Chiral Rabi model with a Kerr term: bounds on ⟨σz⟩

A doublet (σz = ±1, σ₊ = σ₋† = |↑⟩⟨↓|) couples to untruncated oscillators a and b. In units of a's quantum,
H = a†a + b†b + 1.5σz + 0.02a†²a² + (aσ₊ + a†σ₋) + (b†σ₊ + bσ₋).
Enclose ⟨σz⟩ in the lowest of the states that H connects to |0,0,↓⟩ (no quanta in a, none in b).

Bounds are rounded outwards (lower ones down, upper ones up), and pivots are rounded down. Widths come from the printed numbers.

aσ₊ annihilates |0,0,↓⟩, and b†σ₊ and a†σ₋ alternately generate |0,0,↓⟩, |0,1,↑⟩, |1,1,↓⟩, |1,2,↑⟩, |2,2,↓⟩, …. In this chain d(n) = ⟨n|H|n⟩ and β(n) = ⟨n−1|H|n⟩², counting sites from 0.
|j,j,↓⟩: d(2j) = j + j − 1.5 + 0.02j(j−1) = 0.02j² + 1.98j − 1.5, β(2j) = j.
|j,j+1,↑⟩: d(2j+1) = j + (j+1) + 1.5 + 0.02j(j−1) = 0.02j² + 1.98j + 2.5, β(2j+1) = j+1.
Thus d = −1.5, 2.5, 0.5, 4.5, 2.54, 6.54, 4.62, 8.62, … and β = 0, 1, 1, 2, 2, 3, 3, 4, ….

The lowest state is a trial state for H + εσz, whose lowest level therefore obeys E(ε) ≤ E(0) + ε⟨σz⟩. So E(0) is needed from above, and E(±ε) from below. The state ψ = (200, −53, 28, −7, 2) has Σψ² = 43646 and Σdψ² = −60000 + 7022.5 + 392 + 220.5 + 10.16 = −52354.84, and the links subtract 2(10600√1 + 1484√1 + 196√2 + 14√2) ≥ 24761.9, so ⟨H⟩ ≤ (−52354.84 − 24761.9)/43646 ≤ −1.7668. Its own value of σz, (−40000 + 2809 − 784 + 49 − 4)/43646 ≈ −0.869, is no bound.

For ε = 0.05, d(2j) = 0.02j² + 1.98j − 1.55 and d(2j+1) = 0.02j² + 1.98j + 2.55. For any weight q > 0, a link can lower the energy by at most qψ(n)² + (β/q)ψ(n−1)², by a completed square. So H ≥ diag R, with R(n) = d(n) − q(n) − β(n+1)/q(n+1) and q(0) = 0. The weights q(2j) = 1.6j and q(2j+1) = 1.6(j+1) give
R(2j) = 0.02j² + 1.98j − 1.55 − 1.6j − 0.625 = 0.02j² + 0.38j − 2.175,
R(2j+1) = 0.02j² + 1.98j + 2.55 − 1.6(j+1) − 0.625 = 0.02j² + 0.38j + 0.325.
Beyond site 4, R(n) ≥ R(6) = −0.855 ≥ x = −1.8106, so there the pivots of H − x, eliminated inwards by p(n) = d(n) − x − β(n+1)/p(n+1), are at least q(n). From q(5) = 4.8, rounding down:
p(4): 4.3006 − 3/4.8 → 3.6756
p(3): 6.3606 − 2/3.6756 → 5.8164
p(2): 2.2606 − 2/5.8164 → 1.9167
p(1): 4.3606 − 1/1.9167 → 3.8388
p(0): 0.2606 − 1/3.8388 → 0.0001
All are positive, so E(0.05) ≥ −1.8106.

For ε = −0.05, d(2j) = 0.02j² + 1.98j − 1.45 and d(2j+1) = 0.02j² + 1.98j + 2.45. The same q gives R(2j) = 0.02j² + 0.38j − 2.075 and R(2j+1) = 0.02j² + 0.38j + 0.225. Beyond site 4, R(n) ≥ R(6) = −0.755 ≥ x = −1.7239, and from q(5) = 4.8:
p(4): 4.3139 − 3/4.8 → 3.6889
p(3): 6.1739 − 2/3.6889 → 5.6317
p(2): 2.2739 − 2/5.6317 → 1.9187
p(1): 4.1739 − 1/1.9187 → 3.6527
p(0): 0.2739 − 1/3.6527 → 0.0001
So E(−0.05) ≥ −1.7239.

Hence ⟨σz⟩ ≥ (−1.8106 + 1.7668)/0.05 = −0.876 and ⟨σz⟩ ≤ (−1.7668 + 1.7239)/0.05 = −0.858. With more digits in the energies:
last site kept | ε | lower | upper | width/range of σz
2 | ±0.1 | −0.99 | −0.74 | 0.13
2 | ±0.01 | −1.97 | 0.24 | 1.1
2 | ±0.001 | −11.9 | 10.2 | 11
4 | ±0.1 | −0.874 | −0.860 | 0.0070
4 | ±0.01 | −0.877 | −0.858 | 0.0095
4 | ±0.001 | −0.96 | −0.78 | 0.090
8 | ±0.1 | −0.874 | −0.860 | 0.0070
8 | ±0.01 | −0.8680 | −0.8667 | 6.5e-4
8 | ±0.001 | −0.86739 | −0.86725 | 7.0e-5

The curvature −E″(0) ≈ 0.12 adds about 0.12|ε| to the width at small ε, while errors in the energies are divided by |ε|. From the row with last site 8 and ε = ±0.001, −0.86739 ≤ ⟨σz⟩ ≤ −0.86725.